Bottom of the lowest band, from local energies, in a face-centred cubic lattice with space group F23

A particle in the infinite continuum has H = −∇² + V, where

V = −2 C₁ + C₂ + 0.4 C₃ + 0.2 C₄
C₁ = cos x cos y cos z
C₂ = sin x sin y sin z
C₃ = cos 2x + cos 2y + cos 2z
C₄ = cos(4x + 2y) + cos(4x − 2y) + cyclic

Lengths are in units of a/2π and energies of (2πħ/a)²/2m, for a cube of side a. Reciprocal vectors G = (h, j, l) have integer entries that are all even or all odd, and |G|² = h² + j² + l². Bound the least energy E₀, which is measured from V's mean. “+ cyclic” adds the two images, under x → y → z → x, of all the terms before it in its sum.

Bounds are rounded outwards (lower ones down, upper ones up). Percentages come from the printed numbers.

Term by term V ≥ −(2×1 + 1×1 + 0.4×3 + 0.2×6) = −5.4, and subdividing the cell proves V ≥ v = −3.41. To improve on E₀ ≥ −3.41, write H = (∇ + ∇S)†·(∇ + ∇S) + ε, with S real and periodic. Here ε = V + ∇²S − |∇S|² is the local energy of exp(−S). The first term is nonnegative and annihilates exp(−S), so min ε ≤ E₀ ≤ max ε (Barta).

Build S from C₁, C₂, C₃ and C₄. Each symmetrized wave C below has −∇²C = tC, so its coefficient in ∇Cᵢ·∇Cⱼ is that in CᵢCⱼ times (tᵢ + tⱼ − t)/2.

wave | t | size at most
C₁ | 3 | 1
C₂ | 3 | 1
C₃ | 4 | 3
C₄ | 20 | 6
C₅ = cos(2x + 2y) + cos(2x − 2y) + cyclic | 8 | 6
C₆ = cos 3x cos y cos z + cyclic | 11 | 3
C₇ = sin 3x sin y sin z + cyclic | 11 | 3
C₈ = cos 2x cos 2y cos 2z | 12 | 1
C₉ = sin 2x sin 2y sin 2z | 12 | 1
C₁₀ = cos 4x + cos 4y + cos 4z | 16 | 3
C₁₁ = cos 3x cos 3y cos z + cyclic | 19 | 3
C₁₂ = sin 3x sin 3y sin z + cyclic | 19 | 3
C₁₃ = cos 4x cos 2y cos 2z + cyclic | 24 | 3
C₁₄ = cos 5x cos y cos z + cyclic | 27 | 3
C₁₅ = sin 5x sin y sin z + cyclic | 27 | 3
C₁₆ = cos(4x + 4y) + cos(4x − 4y) + cyclic | 32 | 6
C₁₇ = cos 5x cos 3y cos z + cyclic | 35 | 3
C₁₈ = sin 5x sin 3y sin z + cyclic | 35 | 3
C₁₉ = cos(6x + 2y) + cos(6x − 2y) + cyclic | 40 | 6
C₂₀ = cos 6x cos 2y cos 4z + cyclic | 56 | 3
C₂₁ = cos 8x + cos 8y + cos 8z | 64 | 3
C₂₂ = cos(8x + 4y) + cos(8x − 4y) + cyclic | 80 | 6

C₁² = 1/8 + (1/8) C₃ + (1/16) C₅ + (1/8) C₈, so |∇C₁|² = 3/8 + (1/8) C₃ − (1/16) C₅ − (3/8) C₈
C₁C₂ = (1/8) C₉, so ∇C₁·∇C₂ = −(3/8) C₉
C₁C₃ = (3/2) C₁ + (1/2) C₆, so ∇C₁·∇C₃ = 3 C₁ − C₆
C₁C₄ = (1/2) C₆ + (1/2) C₁₁ + (1/2) C₁₄ + (1/2) C₁₇, so ∇C₁·∇C₄ = 3 C₆ + C₁₁ − C₁₄ − 3 C₁₇
C₂² = 1/8 − (1/8) C₃ + (1/16) C₅ − (1/8) C₈, so |∇C₂|² = 3/8 − (1/8) C₃ − (1/16) C₅ + (3/8) C₈
C₂C₃ = −(3/2) C₂ + (1/2) C₇, so ∇C₂·∇C₃ = −3 C₂ − C₇
C₂C₄ = (1/2) C₇ − (1/2) C₁₂ − (1/2) C₁₅ + (1/2) C₁₈, so ∇C₂·∇C₄ = 3 C₇ − C₁₂ + C₁₅ − 3 C₁₈
C₃² = 3/2 + C₅ + (1/2) C₁₀, so |∇C₃|² = 6 − 2 C₁₀
C₃C₄ = (1/2) C₅ + C₁₀ + 2 C₁₃ + (1/2) C₁₆ + (1/2) C₁₉, so ∇C₃·∇C₄ = 4 C₅ + 4 C₁₀ − 2 C₁₆ − 4 C₁₉
C₄² = 3 + C₁₀ + 4 C₁₃ + 4 C₂₀ + C₂₁ + (1/2) C₂₂, so |∇C₄|² = 60 + 12 C₁₀ + 32 C₁₃ − 32 C₂₀ − 12 C₂₁ − 10 C₂₂

For S = s₁C₁ + s₂C₂ + s₃C₃ + s₄C₄, ε has mean −0.375 s₁² − 0.375 s₂² − 6 s₃² − 60 s₄², and its terms include C₁ times −2 − 3 s₁ − 6 s₁s₃, C₂ times 1 − 3 s₂ + 6 s₂s₃, C₃ times 0.4 − 4 s₃ − 0.125 s₁² + 0.125 s₂² and C₄ times 0.2 − 20 s₄.

The coefficients −2/3, 1/3, 0.1 and 0.01 would make ∇²S cancel V. Tuned for a term-by-term estimate, S = −0.56 C₁ + 0.41 C₂ + 0.095 C₃ + 0.01 C₄ gives
ε = −0.2407875 − 0.0008 C₁ + 0.0037 C₂ + 0.0018125 C₃ + 0.02250625 C₅ − 0.0728 C₆ + 0.0533 C₇ + 0.0545625 C₈ − 0.1722 C₉ + 0.00925 C₁₀ + 0.0112 C₁₁ + 0.0082 C₁₂ − 0.0032 C₁₃ − 0.0112 C₁₄ − 0.0082 C₁₅ + 0.0038 C₁₆ − 0.0336 C₁₇ + 0.0246 C₁₈ + 0.0076 C₁₉ + 0.0032 C₂₀ + 0.0012 C₂₁ + 0.001 C₂₂.
The waves add up to at most 1.1660 in size, so E₀ ≥ −1.407.

Tuned for the true minimum, S = −0.47 C₁ + 0.38 C₂ + 0.089 C₃ + 0.009 C₄ gives
ε = −0.1893735 − 0.33902 C₁ + 0.06292 C₂ + 0.0344375 C₃ + 0.02 C₄ + 0.01642325 C₅ − 0.05828 C₆ + 0.04712 C₇ + 0.0286875 C₈ − 0.13395 C₉ + 0.008462 C₁₀ + 0.00846 C₁₁ + 0.00684 C₁₂ − 0.002592 C₁₃ − 0.00846 C₁₄ − 0.00684 C₁₅ + 0.003204 C₁₆ − 0.02538 C₁₇ + 0.02052 C₁₈ + 0.006408 C₁₉ + 0.002592 C₂₀ + 0.000972 C₂₁ + 0.00081 C₂₂.
At (π/2, π/2, π/2), ε ≈ −0.392, and subdivision proves −0.393 ≤ ε ≤ 0.85 everywhere.

Since min ε is concave in S, it can be maximized numerically, and then proved by subdivision. The listed waves join S in order of their terms' sizes in the last ε above. The shortfall is measured from the upper end of −0.231327 ≤ E₀ ≤ −0.231326, which Ritz's method and a Schur complement give in 477 fully symmetric functions (the ground state is positive, so it has that symmetry).

waves in S | rounded coefficients of C₁, C₂, C₃, C₄ | E₀ ≥ | relative shortfall | time
C₁, C₂, C₃ and C₄ | −0.47, 0.39, 0.090, 0.009 | −0.387 | 67% | 1.7 s
+ C₆, C₇ | −0.51, 0.34, 0.091, 0.009 | −0.364 | 57% | 0.6 s
+ C₅, C₉, C₁₇ | −0.53, 0.40, 0.091, 0.010 | −0.279 | 21% | 0.7 s
+ C₈, C₁₀, C₁₁, C₁₈, C₁₉ | −0.54, 0.39, 0.091, 0.010 | −0.254 | 9.8% | 0.8 s
+ C₁₂, C₁₃, C₁₄, C₁₅, C₁₆, C₂₀, C₂₁, C₂₂ | −0.54, 0.40, 0.091, 0.010 | −0.244 | 5.5% | 1.3 s

Second-order perturbation theory gives −2²×(1/8)/3 − 1²×(1/8)/3 − 0.4²×(3/2)/4 − 0.2²×3/20 ≈ −0.2743, which is provably too low, by about 19% of |E₀|.

Scale V by λ, and compare the first row's bound and relative shortfall with those of the Schur complement on the 14 functions of least t, which lowers λV among the rest to a floor proved afresh for each λ. Barta's bounds use the unrounded coefficients.

λ | E₀ at most | floor of λV | rounded coefficients in S | Barta | Schur
0.25 | −0.016254486 | −0.851 | −0.15, 0.089, 0.024, 0.002 | −0.0278 (71%) | −0.016254518 (0.00020%)
1 | −0.231326 | −3.41 | −0.47, 0.39, 0.090, 0.009 | −0.387 (67%) | −0.231351 (0.011%)
4 | −3.345 | −13.7 | −0.78, 1.4, 0.26, 0.02 | −4.09 (22%) | −3.391 (1.4%)
16 | −30.01 | −54.5 | −0.76, 4.3, 0.66, 0.03 | −30.39 (1.3%) | −40.5 (35%)

Barta's bound is the higher only at λ = 16.